Testing 15 moments of four fermion modes

The c are fermion operators, and n = c†c. Does any state have these means?
  (a) ⟨n₁⟩ = 0.7, ⟨n₂⟩ = 0.45, ⟨n₄⟩ = 0.15, ⟨n₁n₃⟩ = 0.45, ⟨n₂n₃⟩ = 0.2, ⟨n₂n₄⟩ = 0.05, ⟨n₃n₄⟩ = 0.05, ⟨c†₁c₂⟩ = −0.15, ⟨c†₁c₄⟩ = 0.15, ⟨c†₂c₄⟩ = −0.2, ⟨n₃c†₁c₂⟩ = −0.3, ⟨n₃c†₁c₄⟩ = 0.15, ⟨n₃c†₂c₄⟩ = −0.1, ⟨n₄c†₂c₃⟩ = −0.05, ⟨c†₁c†₂c₄c₃⟩ = −0.1
  (b) ⟨n₁⟩ = 0.7, ⟨n₂⟩ = 0.2, ⟨n₄⟩ = 0.5, ⟨n₁n₃⟩ = 0.5, ⟨n₂n₃⟩ = 0.1, ⟨n₂n₄⟩ = 0.2, ⟨n₃n₄⟩ = 0.4, ⟨c†₁c₂⟩ = −0.2, ⟨c†₁c₄⟩ = −0.4, ⟨c†₂c₄⟩ = 0, ⟨n₃c†₁c₂⟩ = −0.3, ⟨n₃c†₁c₄⟩ = −0.4, ⟨n₃c†₂c₄⟩ = −0.1, ⟨n₄c†₂c₃⟩ = 0, ⟨c†₁c†₂c₄c₃⟩ = −0.2
  (c) ⟨n₁⟩ = 0.55, ⟨n₂⟩ = 0.7, ⟨n₄⟩ = 0.45, ⟨n₁n₃⟩ = 0.05, ⟨n₂n₃⟩ = 0.05, ⟨n₂n₄⟩ = 0.2, ⟨n₃n₄⟩ = 0.2, ⟨c†₁c₂⟩ = −0.15, ⟨c†₁c₄⟩ = −0.2, ⟨c†₂c₄⟩ = −0.25, ⟨n₃c†₁c₂⟩ = −0.05, ⟨n₃c†₁c₄⟩ = 0.1, ⟨n₃c†₂c₄⟩ = −0.1, ⟨n₄c†₂c₃⟩ = −0.2, ⟨c†₁c†₂c₄c₃⟩ = −0.3
  (d) ⟨n₁⟩ = 0.36, ⟨n₂⟩ = 0.52, ⟨n₄⟩ = 0.5, ⟨n₁n₃⟩ = 0.08, ⟨n₂n₃⟩ = 0.32, ⟨n₂n₄⟩ = 0.1, ⟨n₃n₄⟩ = 0.32, ⟨c†₁c₂⟩ = 0.44, ⟨c†₁c₄⟩ = −0.44, ⟨c†₂c₄⟩ = −0.32, ⟨n₃c†₁c₂⟩ = 0.24, ⟨n₃c†₁c₄⟩ = −0.24, ⟨n₃c†₂c₄⟩ = −0.32, ⟨n₄c†₂c₃⟩ = 0, ⟨c†₁c†₂c₄c₃⟩ = −0.1

(a) For A = x₁·c†₂c₄ + x₂·c†₃c₁ + x₃·c†₃c₂ + x₄·c†₃c₄ with real x, every state has ⟨A†A⟩ = xᵀMx ≥ 0 (the G condition). Here Mᵢⱼ is the real part of ⟨Oᵢ†Oⱼ⟩, for the operators O in A. The given means are real, so the adjoint of each operator has the same mean:
  M₁₁ = ⟨n₄⟩ − ⟨n₂n₄⟩; M₁₂ = ⟨c†₁c†₂c₄c₃⟩; M₁₃ = 0; M₁₄ = −⟨n₄c†₂c₃⟩
  M₂₂ = ⟨n₁⟩ − ⟨n₁n₃⟩; M₂₃ = ⟨c†₁c₂⟩ − ⟨n₃c†₁c₂⟩; M₂₄ = ⟨c†₁c₄⟩ − ⟨n₃c†₁c₄⟩
  M₃₃ = ⟨n₂⟩ − ⟨n₂n₃⟩; M₃₄ = ⟨c†₂c₄⟩ − ⟨n₃c†₂c₄⟩
  M₄₄ = ⟨n₄⟩ − ⟨n₃n₄⟩
With the given numbers, M = [[0.1, −0.1, 0, 0.05], [−0.1, 0.25, 0.15, 0], [0, 0.15, 0.25, −0.1], [0.05, 0, −0.1, 0.1]]. No principal 2 × 2 minor is negative. Completing squares,
  20xᵀMx = (1/2)(2x₁ − 2x₂ + x₄)² + (1/3)(3x₂ + 3x₃ + x₄)² + (1/2)(2x₃ − 3x₄)² − (10/3)x₄².

The squared forms are independent, so a negative coefficient makes xᵀMx negative for some x, and no state has these means. For example, A = c†₂c₄ + c†₃c₁ − c†₃c₂ − c†₃c₄ demands ⟨n₁⟩ + ⟨n₂⟩ + 2⟨n₄⟩ − 2⟨c†₁c₂⟩ − 2⟨c†₁c₄⟩ + 2⟨c†₂c₄⟩ − ⟨n₁n₃⟩ − ⟨n₂n₃⟩ − ⟨n₂n₄⟩ − ⟨n₃n₄⟩ + 2⟨n₃c†₁c₂⟩ + 2⟨n₃c†₁c₄⟩ − 2⟨n₃c†₂c₄⟩ + 2⟨n₄c†₂c₃⟩ + 2⟨c†₁c†₂c₄c₃⟩ ≥ 0, but 0.7 + 0.45 + 2·0.15 − 2·(−0.15) − 2·0.15 + 2·(−0.2) − 0.45 − 0.2 − 0.05 − 0.05 + 2·(−0.3) + 2·0.15 − 2·(−0.1) + 2·(−0.05) + 2·(−0.1) = −0.1.

(b) With the given numbers, M = [[0.3, −0.2, 0, 0], [−0.2, 0.2, 0.1, 0], [0, 0.1, 0.1, 0.1], [0, 0, 0.1, 0.1]]. Completing squares,
  10xᵀMx = (x₃ + x₄)² + (1/3)(3x₁ − 2x₂)² + (1/6)(2x₂ + 3x₃)² − (3/2)x₃².

No state has these means: A = c†₂c₄ + c†₃c₁ − 2c†₃c₂ + c†₃c₄ demands ⟨n₁⟩ + 4⟨n₂⟩ + 2⟨n₄⟩ − 4⟨c†₁c₂⟩ + 2⟨c†₁c₄⟩ − 4⟨c†₂c₄⟩ − ⟨n₁n₃⟩ − 4⟨n₂n₃⟩ − ⟨n₂n₄⟩ − ⟨n₃n₄⟩ + 4⟨n₃c†₁c₂⟩ − 2⟨n₃c†₁c₄⟩ + 4⟨n₃c†₂c₄⟩ − 2⟨n₄c†₂c₃⟩ + 2⟨c†₁c†₂c₄c₃⟩ ≥ 0, but 0.7 + 4·0.2 + 2·0.5 − 4·(−0.2) + 2·(−0.4) − 0.5 − 4·0.1 − 0.2 − 0.4 + 4·(−0.3) − 2·(−0.4) + 4·(−0.1) + 2·(−0.2) = −0.2.

(c) With the given numbers, M = [[0.25, −0.3, 0, 0.2], [−0.3, 0.5, −0.1, −0.3], [0, −0.1, 0.65, −0.15], [0.2, −0.3, −0.15, 0.25]]. Completing squares,
  20xᵀMx = (1/5)(5x₁ − 6x₂ + 4x₄)² + (1/5)(−2x₂ − 5x₃ + 3x₄)² + 2(x₂ − 2x₃)².

No square has a negative coefficient, which proves nothing by itself. But the means are those of 3|1100⟩ + |1010⟩ − |1001⟩ − |0110⟩ + 2|0101⟩ − 2|0011⟩ (created in the order of the modes), of squared norm 20.

(d) With the given numbers, M = [[0.4, −0.1, 0, 0], [−0.1, 0.28, 0.2, −0.2], [0, 0.2, 0.2, 0], [0, −0.2, 0, 0.18]]. Completing squares,
  50xᵀMx = 10(x₂ + x₃)² + (5/4)(4x₁ − x₂)² + (1/9)(−10x₂ + 9x₄)² − (301/36)x₂².

No state has these means: A = c†₃c₁ − c†₃c₂ + c†₃c₄ demands ⟨n₁⟩ + ⟨n₂⟩ + ⟨n₄⟩ − 2⟨c†₁c₂⟩ + 2⟨c†₁c₄⟩ − 2⟨c†₂c₄⟩ − ⟨n₁n₃⟩ − ⟨n₂n₃⟩ − ⟨n₃n₄⟩ + 2⟨n₃c†₁c₂⟩ − 2⟨n₃c†₁c₄⟩ + 2⟨n₃c†₂c₄⟩ ≥ 0, but 0.36 + 0.52 + 0.5 − 2·0.44 + 2·(−0.44) − 2·(−0.32) − 0.08 − 0.32 − 0.32 + 2·0.24 − 2·(−0.24) + 2·(−0.32) = −0.14.